A spin glass with unequal bonds on the simple cubic lattice, repeating every 27 sites

The infinite simple cubic lattice consists of the integer points (x, y, z), with metric R² = x² + y² + z². Spins σ = ±1 have H = −Σ J σσ′, with bonds on the pairs at R² = 1. The couplings have periods (3,0,0), (0,3,0) and (0,0,3). A cell's sites are a (0,0,0), b (1,0,0), c (2,0,0), d (0,1,0), e (1,1,0), f (2,1,0), g (0,2,0), h (1,2,0), i (2,2,0), j (0,0,1), k (1,0,1), l (2,0,1), m (0,1,1), n (1,1,1), o (2,1,1), p (0,2,1), q (1,2,1), r (2,2,1), s (0,0,2), t (1,0,2), u (2,0,2), v (0,1,2), w (1,1,2), x (2,1,2), y (0,2,2), z (1,2,2), A (2,2,2). Two letters name a bond, which may cross into the next cell. Unless listed, J = 1.

Sample 1: J = −1 on bc, df, ef, ew, tu, tz; J = −2 on ac, gi, lr, nw, xA; J = 2 on ab, aj, as, be, bh, cl, cu, dm, en, fi, fx, hi, js, kt, lo, mn, mv, nq, st, su, vy; J = −3 on kq; J = 3 on dv, eh, hq, hz, jl, kn, mp, wx, yz.
Sample 2: J = −1 on ag, cu, de, dg, mp, py, qr, yz; J = −2 on bh, ir, sy; J = 2 on bk, bt, cf, ci, dm, ew, fo, gh, gy, kn, st, tu, vw, vx, wz; J = −3 on gi, pr; J = 3 on ac, dv, fi, gp, hi, jm, js, lu, mn, mv, nw, pq, xA.
Sample 3: J = −1 on fx, ox, tu, uA, zA; J = −2 on ad, df, hz, pr; J = 2 on ag, as, be, cl, dg, ew, gp, jl, jp, kq, lo, mv, nw, pq, st, su, sy, yz; J = −3 on bh, fi; J = 3 on ab, bc, cf, de, en, gi, hi, jm, rA.
Sample 4: J = −1 on be, gh, jk, kn, kt, lo, mo, vx; J = −2 on dv, rA, vw; J = 2 on cf, cu, dm, gp, jp, kq, mp, mv, nq, sv, tz; J = −3 on or, sy; J = 3 on ab, aj, as, bh, ew, gy, hq, ir, lu, qr, qz, st, tu, wz.

Bound each sample's ground-state energy per cell, E₀, over all configurations of the infinite lattice.

Per cell, E = −S + 2W, where S is the sum of the strengths |J|, and W is that sum over the broken (positive) terms. A loop with a negative product of J is frustrated: it must break a bond. If such loops are weighted so that those through each term add to at most its strength, their total weight is at most W. Those tried here repeat no letter, and loops must close in the infinite lattice.

Sample 1 has S = 127. Its shortest candidates have 4 terms (aclj, acus, bcih, bclk, bewt, bhqk, bhzt, cirl, dewv, dfom, dfxv, efih, efon, ehzw, fiAx, giAy, girp, jkqp, jlrp, klut, knwt, lrAu, mnwv, noxw, nqzw, orAx, stzy, tuxw, vxAy, wxAz), and the best weights give W ≥ 16. Breaking ac, bk, ci, ef, gp, iA, jp, lu, mo, ox, tw, tz, vw, vx, wz in every cell would pay for these, but gives adfolj no break. Allowing up to 6 terms (318 candidates) gives 19.
The certificate puts weight 2 on acus; 1 on bhqk, ehzw, fiAx, lrAu, mnwv, noxw, stzy, tuxw, bhzqkt, bclkne; 1/2 on cirl, dfom, dfxv, efih, jkqp, jlrp, vxAy, aghqkj, agiclj, eforqn, fihzAx, giromp, gihqrp, gihzAy. So E₀ ≥ −127 + 2·19 = −89.
Setting σ = +1 on the whole cell breaks ac, bc, df, ef, ew, gi, kq, lr, nw, tu, tz, xA, so W = 19 and E₀ = −89. The shortest loops proved 84% of W.

Sample 2 has S = 129. Its shortest candidates have 4 terms (abed, acus, agpj, bcih, bcut, bhqk, bhzt, cfxu, ciAu, cirl, denm, dewv, dgyv, firo, ghzy, giAy, girp, jlrp, klrq, mnqp, norq, qrAz, suAy, vwzy), and the best weights give W ≥ 12. Breaking bc, cu, de, hq, hz, ir, jp, mp, qr, vy, yA in every cell would pay for these, but gives agpysj no break. Allowing up to 6 terms (262 candidates) gives 15.
The certificate puts weight 1 on acus, bcih, dewv, firo, ghzy, girp, mnqp, qrAz, abkqpg, acigpj, bhiAut, dghenm, figyAx, jlrpys, stzwvy. So E₀ ≥ −129 + 2·15 = −99.
Setting σ = +1 only on g, r, y breaks bh, cu, de, gh, gp, lr, mp, or, rA, vy, yA, so W = 15 and E₀ = −99. The shortest loops proved 80% of W.

Sample 3 has S = 125. Its shortest candidates have 4 terms (abed, abhg, admj, advs, bcih, bcut, bhqk, cfxu, ciAu, dfom, efih, efxw, ehzw, firo, ghzy, girp, jlrp, klut, loxu, lrAu, morp, moxv, noxw, orAx, prAy, qrAz, suAy, tuAz, tuxw, wxAz), and the best weights give W ≥ 14. Breaking ad, bk, ci, eh, fo, fx, gh, ox, pr, tu, uA, zA in every cell would pay for these, but gives abedfc no break. Allowing up to 6 terms (278 candidates) gives 18.
The certificate puts weight 2 on abed; 1 on bhqk, bcih, ghzy, acbhig, cfdmjl, cfdvsu, figpmo; 1/2 on ehzw, efxw, efih, girp, jlrp, klut, orAx, prAy, qrAz, suAy, agiAus, bcfxwt, cfirol, hiArqz, jloxvm, klrAzt, lonwtu, prAxvy. So E₀ ≥ −125 + 2·18 = −89.
Setting σ = +1 only on f breaks ad, bh, cf, ef, fo, hz, ox, pr, tu, uA, zA, so W = 18 and E₀ = −89. The shortest loops proved 78% of W.

Sample 4 has S = 127. Its shortest candidates have 4 terms (abed, abhg, abkj, advs, agys, bcfe, bewt, cfol, dehg, dfom, dgyv, firo, ghqp, ghzy, jkqp, jpys, klut, kqzt, loxu, lrAu, mnwv, norq, prAy, qrAz, stwv, stzy, suAy, suxv, vwzy, vxAy), and the best weights give W ≥ 16. Breaking ad, ag, be, fo, gh, jk, kt, mn, no, py, tw, ux, uA, vy, yz, zA in every cell would pay for these, but gives ajmdvs no break. Allowing up to 6 terms (290 candidates) gives 18.
The certificate puts weight 1 on advs, agys, abkj, bewt, dehg, firo, jpys, kqzt, loxu, lrAu, mnwv, norq, qrAz, stzy, vxAy, ajmdvs, cfenkl, mpqzwv. So E₀ ≥ −127 + 2·18 = −91.
Setting σ = +1 only on o, v breaks be, fo, gh, jk, kn, kt, mv, no, ox, rA, sv, sy, vy, so W = 18 and E₀ = −91. The shortest loops proved 89% of W.

All this took 2 s.